Choosing moments to bound the energy of a C₁₂H₁₂ hydrocarbon with one square in the Hubbard model

The molecule is C₁₂H₁₂, with the SMILES C=CC=C(C(=C)C=C)C1=CC=C1. Its 12 carbons, numbered in that order, have one π orbital each, and the 12 bonds are 1–2–3–4–5–6, 7–8, 9–10–11–12, 4–9, 5–7 and 9–12. The Hamiltonian is H = −t Σ hᵢⱼ + U Σ nᵢ↑nᵢ↓, where hᵢⱼ = Σσ (c†ᵢσ cⱼσ + h.c.) hops along a bond. Here t = 1 and U = 4, so energies are in units of t.

E₀ is the lowest energy of this finite lattice model with 12 π electrons. Which of 11 families of constraints raise a lower bound on it most cheaply?

Bounds are rounded outwards (lower ones down, upper ones up), and in the table of candidates, shares between 1.5% and 2% are rounded down. Unless stated otherwise, gaps and percentages come from the printed numbers.

The Hückel levels are ±2.326, ±1.829, ±1.485, ±0.886, ±0.506 and 0 (twice), so 12 free electrons leave an open shell, with two in the two orbitals at 0, at a total of −14.06. With the interaction, the best determinant found, which breaks spin symmetry with |n↑ − n↓| up to 0.88, gives E₀ ≤ −5.448, and a Lanczos vector of spin 0 over 853,776 determinants gives E₀ ≤ −6.635. Their difference, 1.187, serves as the correlation energy.

A ground state makes the matrix ⟨A†B⟩ positive semidefinite for A, B in any list of operators, and has ⟨A†(Σnᵢ − 12)⟩ = 0, so the least ⟨H⟩ under these conditions is a lower bound. The first list has 1, cᵢσ, nᵢ, nᵢ↑nᵢ↓, cᵢ↑cᵢ↓, the spins Sᵢ and their adjoints. Averaging over spin rotations, particle–hole conjugation and the symmetry (10↔12) leaves 265 unknown moments, and the bound is −14.063, which up to rounding is no better than dropping the interaction. No state has the optimal moments found. They make atom 5 empty, single and double with probabilities p₀ = 0.000, p₁ = 1.000 and p₂ = 0.000, for which Cauchy–Schwarz limits √(⟨h₄₅⟩² + ⟨h₅₆⟩² + ⟨h₅₇⟩²) to √(8p₁)(√p₀ + √p₂) = 0.00, yet they have √(0.769² + 1.645² + 0.823²) = 1.99.

At atom 4 the equations of motion are
  [c₄↑, H] = −c₃↑ − c₅↑ − c₉↑ + 4n₄↓c₄↑,
  [n₄↓c₄↑, H] = 4n₄↓c₄↑ − (n₄↓c₃↑ − S⁻₄c₃↓ + c†₃↓c₄↑c₄↓) − (n₄↓c₅↑ − S⁻₄c₅↓ + c†₅↓c₄↑c₄↓) − (n₄↓c₉↑ − S⁻₄c₉↓ + c†₉↓c₄↑c₄↓).
They suggest some of these 11 candidates, each taken together with adjoints, spin-rotated images and i ↔ j:
- Hubbard operators: nᵢ↓cᵢ↑ on the 12 atoms
- hops: Σσ c†ᵢσ cⱼσ on the 12 bonds
- spin-flip hops: c†ᵢ↑cⱼ↓ on the 12 bonds
- spin-dressed electrons: Sᶻᵢcⱼ↑ + S⁻ᵢcⱼ↓ on the 12 bonds
- charge-dressed electrons: nᵢcⱼ↑ on the 12 bonds
- spin twists: Sᵢ×Sⱼ on the 12 bonds
- distant charge dressings: nᵢcₖ↑ on the 13 pairs i, k two bonds apart
- distant pairs: cᵢσ cₖσ′ on the 13 pairs i, k two bonds apart
- two-site density matrices: ρ ⪰ 0 on the 12 bonds
- three-site density matrices: ρ ⪰ 0 on the 15 connected triples
- stationarity conditions: ⟨[H, A†B]⟩ = 0, true of any eigenstate, for A and B of the form cᵢ↑ or nᵢ↓cᵢ↑

Each round tries every candidate left. The table gives the share of the remaining gap that it closes, and in brackets the moments that it adds. Of those that close at least 2% and a third of the round's largest share, the best per added moment is kept. A row ends when its family is kept. We stop after six rounds. Figures for sets whose bounds aren't printed use unrounded values.

candidate | round 1 | round 2 | round 3 | round 4 | round 5 | round 6
Hubbard operators | 85% (81) | 76% (71)
hops | 50% (188) | 30% (188) | 0% (188) | 0% (188) | 0.3% (188) | 6% (138)
spin-flip hops | 4% (96) | 21% (96) | 1% (96) | 18% (96) | 10% (166) | 1% (140)
spin-dressed electrons | 0% (185) | 37% (175) | 61% (267)
charge-dressed electrons | 63% (185) | 41% (175) | 15% (267) | 6% (407) | 9% (407) | 13% (346)
spin twists | 0% (48) | 20% (48) | 0.3% (48) | 28% (48)
distant charge dressings | 0% (221) | 3% (221) | 8% (324) | 2% (512) | 3% (512) | 9% (464)
distant pairs | 0% (257) | 8% (257) | 0% (234) | 26% (234) | 1.5% (234) | 0% (221)
two-site density matrices | 39% (10)
three-site density matrices | 76% (451) | 60% (441) | 43% (418) | 47% (357) | 26% (344)
stationarity conditions | 0% (110) | 0% (110) | 0.5% (78) | 1% (78) | 2% (78) | 10% (65)

round | added | moments | largest block | seconds for the kept set | E₀ ≥ | gap/correlation energy
1 | two-site density matrices | 275 | 12 | 0.4 | −11.136 | 379%
2 | Hubbard operators | 346 | 22 | 0.4 | −7.726 | 92%
3 | spin-dressed electrons | 613 | 42 | 0.8 | −7.065 | 36%
4 | spin twists | 661 | 42 | 0.5 | −6.943 | 26%
5 | three-site density matrices | 1005 | 42 | 2.0 | −6.862 | 19%
6 | stationarity conditions | 1070 | 42 | 2.4 | −6.840 | 17%

The spin-dressed electrons work together with the two-site density matrices: they raise the bound by under 0.001 in round 1, but by 1.654 in round 2. Once the Hubbard operators are in, the gain from three-site density matrices falls from 2.714 to 0.470. Leaving one family out of the final set multiplies its gap by 1.00 (two-site density matrices), 3.0 (Hubbard operators), 2.5 (spin-dressed electrons), 1.00 (spin twists), 1.47 (three-site density matrices) and 1.11 (stationarity conditions).

Here are some uncertified moments of the optima found, beside the symmetry-averaged trial state's. Spin correlations are left out where the energy needn't fix them yet.

moment | round 1 | round 2 | round 6 | trial state
⟨n₁↑n₁↓⟩ | 0.062 | 0.057 | 0.064 | 0.070
⟨n₂↑n₂↓⟩ | 0.062 | 0.099 | 0.098 | 0.100
⟨n₃↑n₃↓⟩ | 0.062 | 0.082 | 0.090 | 0.097
⟨n₄↑n₄↓⟩ | 0.045 | 0.105 | 0.110 | 0.119
⟨n₅↑n₅↓⟩ | 0.052 | 0.111 | 0.113 | 0.117
⟨h₁₂⟩ | 1.319 | 1.206 | 1.174 | 1.256
⟨h₂₃⟩ | 1.319 | 1.006 | 0.867 | 0.783
⟨h₃₄⟩ | 1.130 | 0.964 | 1.001 | 1.073
⟨h₄₅⟩ | 1.031 | 0.798 | 0.692 | 0.649
⟨h₄₉⟩ | 1.030 | 0.895 | 0.868 | 0.774
⟨S₁·S₂⟩ | – | – | −0.470 | −0.514
⟨S₂·S₃⟩ | – | – | −0.283 | −0.212
⟨S₃·S₄⟩ | – | – | −0.361 | −0.368
⟨S₄·S₅⟩ | – | – | −0.158 | −0.129

The mean occupations per one-electron orbital, each rounded on its own, are:

level | round 1 | round 2 | round 6 | trial state
−2.326 | 1.993 | 1.919 | 1.852 | 1.850
−1.829 | 1.949 | 1.877 | 1.815 | 1.806
−1.485 | 1.962 | 1.829 | 1.778 | 1.771
−0.886 | 1.961 | 1.663 | 1.674 | 1.664
−0.506 | 1.903 | 1.451 | 1.539 | 1.556
0.000 | 1.000 | 1.000 | 1.000 | 1.000
0.506 | 0.097 | 0.549 | 0.461 | 0.444
0.886 | 0.039 | 0.337 | 0.326 | 0.336
1.485 | 0.038 | 0.171 | 0.222 | 0.229
1.829 | 0.051 | 0.123 | 0.185 | 0.194
2.326 | 0.007 | 0.081 | 0.148 | 0.150

With the multipliers checked in interval arithmetic, the families kept give −6.840 ≤ E₀ ≤ −6.635. For other values of U, here is the bracket with the first list and Hubbard operators, and the share of it that one more family closes.

U | 1 | 2 | 8 | 16
E₀ ≤ | −11.511 | −9.463 | −3.906 | −2.067
E₀ ≥ | −11.851 | −10.141 | −5.038 | −2.842
hops | 0% | 0% | 0% | 0%
spin-flip hops | 0% | 0% | 0% | 0%
spin-dressed electrons | 65% | 64% | 61% | 62%
charge-dressed electrons | 10% | 12% | 18% | 17%
spin twists | 0% | 0% | 0% | 0%
distant charge dressings | 23% | 16% | 3% | 1%
distant pairs | 0% | 0% | 0% | 0%
two-site density matrices | 0% | 0% | 0% | 0%
three-site density matrices | 35% | 38% | 48% | 51%
stationarity conditions | 0% | 0% | 0% | 0%